A one-dimensional cluster ABCD with contact forces

The real line holds one particle A of mass 1, one particle B of mass 1, one particle C of mass 3 and one particle D of mass 5. H = Σpᵢ²/2mᵢ + Σgᵢⱼδ(xᵢ − xⱼ) over six pairs (ħ = 1), where g(AB) = 1, g(AC) = −4, g(AD) = −1, g(BC) = −4, g(BD) = −2 and g(CD) = 0. Is ABCD stable, and where is the bottom E of its spectrum?

Decimal bounds, including those on the margin of stability, are rounded outwards (lower ones down, upper ones up). Percentages come from the printed bounds.

A pair of reduced mass μ has the cusp exp(−κ|x|), with κ = −μg: κ(AB) = −1 × 1/2 = −1/2, κ(AC) = 4 × 3/4 = 3, κ(AD) = 1 × 5/6 = 5/6, κ(BC) = 4 × 3/4 = 3, κ(BD) = 2 × 5/6 = 5/3 and κ(CD) = 0 × 15/8 = 0. So AC is bound at −½ × 3 × 4 = −6, AD is bound at −½ × 5/6 × 1 = −5/12, BC is bound at −½ × 3 × 4 = −6 and BD is bound at −½ × 5/3 × 2 = −5/3.

Hall–Post: the internal kinetic energy is the sum of the pairs' relative ones with weights (mᵢ + mⱼ)/10, and each weight divides that pair's energy. Dropping the AB repulsion leaves E ≥ −6/(2/5) − (5/12)/(3/5) − 6/(2/5) − (5/3)/(3/5) = −1205/36 ≥ −33.4723.

Barta: E is at least the least Hψ/ψ of any positive ψ. The product ψ of the six cusps cancels every δ, and decays in each gap at the rate a = Σκ of the pairs spanning it. With vᵢ = −∂ᵢ ln ψ/mᵢ, the twelve orderings up to reflection have
ordering | a | v | Hψ/ψ = −Σ½mv² | probability, rounded to sum to 1
ABCD | 10/3, 17/2, 5/2 | −10/3, −31/6, 2, 1/2 | −919/36 | 0.0728
ABDC | 10/3, 17/2, 6 | −10/3, −31/6, 1/2, 2 | −919/36 | 0.0303
ACBD | 10/3, 10/3, 5/2 | −10/3, 0, 5/6, 1/2 | −235/36 | 0.1857
ACDB | 10/3, 10/3, 25/6 | −10/3, 0, −1/6, 25/6 | −515/36 | 0.1114
ADBC | 10/3, 25/6, 6 | −10/3, −1/6, −11/6, 2 | −479/36 | 0.0619
ADCB | 10/3, 25/6, 25/6 | −10/3, −1/6, 0, 25/6 | −515/36 | 0.0891
BACD | 25/6, 17/2, 5/2 | −25/6, −13/3, 2, 1/2 | −889/36 | 0.0582
BADC | 25/6, 17/2, 6 | −25/6, −13/3, 1/2, 2 | −889/36 | 0.0243
BCAD | 25/6, 25/6, 5/2 | −25/6, 0, 5/3, 1/2 | −385/36 | 0.1188
BDAC | 25/6, 10/3, 6 | −25/6, 1/6, −8/3, 2 | −659/36 | 0.0619
CABD | 6, 10/3, 5/2 | −2, 8/3, 5/6, 1/2 | −379/36 | 0.1031
CBAD | 6, 25/6, 5/2 | −2, 11/6, 5/3, 1/2 | −349/36 | 0.0825
The least value, in ABCD and ABDC, proves E ≥ −919/36 ≥ −25.5278. The probabilities go as 1/Πa, and averaging with their unrounded values gives E ≤ −50405/3636 ≤ −13.8627.

The v need not be a gradient. Squaring ∂ᵢ + mᵢvᵢ proves E ≥ −max Σ½mv² whenever the separation speeds of two neighbours, before and after their exchange, add up to at least −2g: −2 for AB, 8 for AC, 2 for AD, 8 for BC, 4 for BD and 0 for CD. The optimum rounds to this, with v reversed and negated in mirror images.
ordering | v | Σ½mv²
ABCD | −2.55, −4.12, 1.4, 0.5 | 15.30345
ABDC | −2.49, −4.16, 0.49, 1.39 | 15.25125
ACBD | −4.26, −1.04, 1.44, 1.19 | 15.27325
ACDB | −3.65, 0.03, −0.11, 4.14 | 15.26265
ADBC | −3.17, −0.57, −1.22, 2.41 | 15.29305
ADCB | −3.4, −0.17, −0.03, 4.34 | 15.2714
BACD | −3.18, −3.61, 1.44, 0.49 | 15.2829
BADC | −3.23, −3.56, 0.49, 1.44 | 15.2639
BCAD | −4.43, −0.79, 2.16, 0.93 | 15.24365
BDAC | −3.47, −0.14, −2.19, 2.13 | 15.27285
CABD | −2.6, 2.18, 0.37, 1.04 | 15.28865
CBAD | −2.64, 1.72, 1.53, 0.93 | 15.2663
In ACDB, for instance, AC has 3.68 + 4.32 = 8 with CADB, CD has −0.14 + 0.14 = 0 with ADCB and DB has 4.25 − 0.25 = 4 with ACBD. Hence E ≥ −15.30345.

For an upper bound, let the rate in a gap depend freely on the two groups that it separates: a = 3.5 for A–BCD, 4 for B–ACD, 6.7 for C–ABD, 3.7 for D–ABC, 7.8 for AB–CD, 4.7 for AC–BD and 5.3 for AD–BC.
ordering | probability | v | Σ½mv² | contacts Σga
ABCD | 0.0833 | −3.5, −4.3, 41/30, 0.74 | 19.54 | 3.5 − 31.2 = −27.7
ABDC | 0.0460 | −3.5, −4.3, 0.22, 67/30 | 22.97 | 3.5 − 15.6 = −12.1
ACBD | 0.1382 | −3.5, −0.4, 1, 0.74 | 8.234 | −14 − 18.8 − 7.4 = −40.2
ACDB | 0.1279 | −3.5, −0.4, 0.14, 4 | 14.41 | −14 − 8 = −22
ADBC | 0.0677 | −3.5, −0.36, −1.4, 67/30 | 14.91 | −3.5 − 10.6 − 26.8 = −40.9
ADCB | 0.1134 | −3.5, −0.36, 13/30, 4 | 14.73 | −3.5 − 16 = −19.5
BACD | 0.0729 | −4, −3.8, 41/30, 0.74 | 19.39 | 4 − 31.2 = −27.2
BADC | 0.0403 | −4, −3.8, 0.22, 67/30 | 22.82 | 4 − 7.8 = −3.8
BCAD | 0.1073 | −4, −13/30, 1.6, 0.74 | 10.93 | −16 − 21.2 − 3.7 = −40.9
BDAC | 0.0668 | −4, −0.14, −2, 67/30 | 17.53 | −8 − 4.7 − 26.8 = −39.5
CABD | 0.0722 | −67/30, 2, 1, 0.74 | 11.35 | −26.8 + 4.7 − 7.4 = −29.5
CBAD | 0.0640 | −67/30, 1.4, 1.6, 0.74 | 11.11 | −26.8 + 5.3 − 3.7 = −25.2
The unrounded entries give E ≤ −14.5680, and sums of 3, 8 and 24 such functions give −14.6482, −14.7490 and −14.8123 (0.78 s).

Against E ≤ −14.8123, relative gaps are 126% for Hall–Post, 72% for Barta and 3.1% for the unrounded v, whose bound is −15.2731 (20 ms). Dropping the AB repulsion lowers that to −16.910. Uncertified, the optimum's multipliers (and the trial state) give probability 0.140 (0.128) to ACDB, 0.097 (0.127) to ACBD and 0.118 (0.112) to ADCB, the trial state's three likeliest orderings, while ⟨δ⟩ is 1.46 (1.54) for AB, 3.02 (2.99) for AC, 1.92 (1.89) for AD, 3.22 (3.12) for BC, 2.56 (2.37) for BD and 1.96 (2.26) for CD.

The same bound on the fragments gives thresholds of at least −10.8583 for D + ABC, at least −9.0553 for A + BCD, −23/3 for AC + BD, at least −6.9298 for B + ACD, −77/12 for AD + BC, at least −1.7390 for C + ABD and 0 for AB + CD. So ABCD is stable, by at least 3.9540, or about 27% of |E|.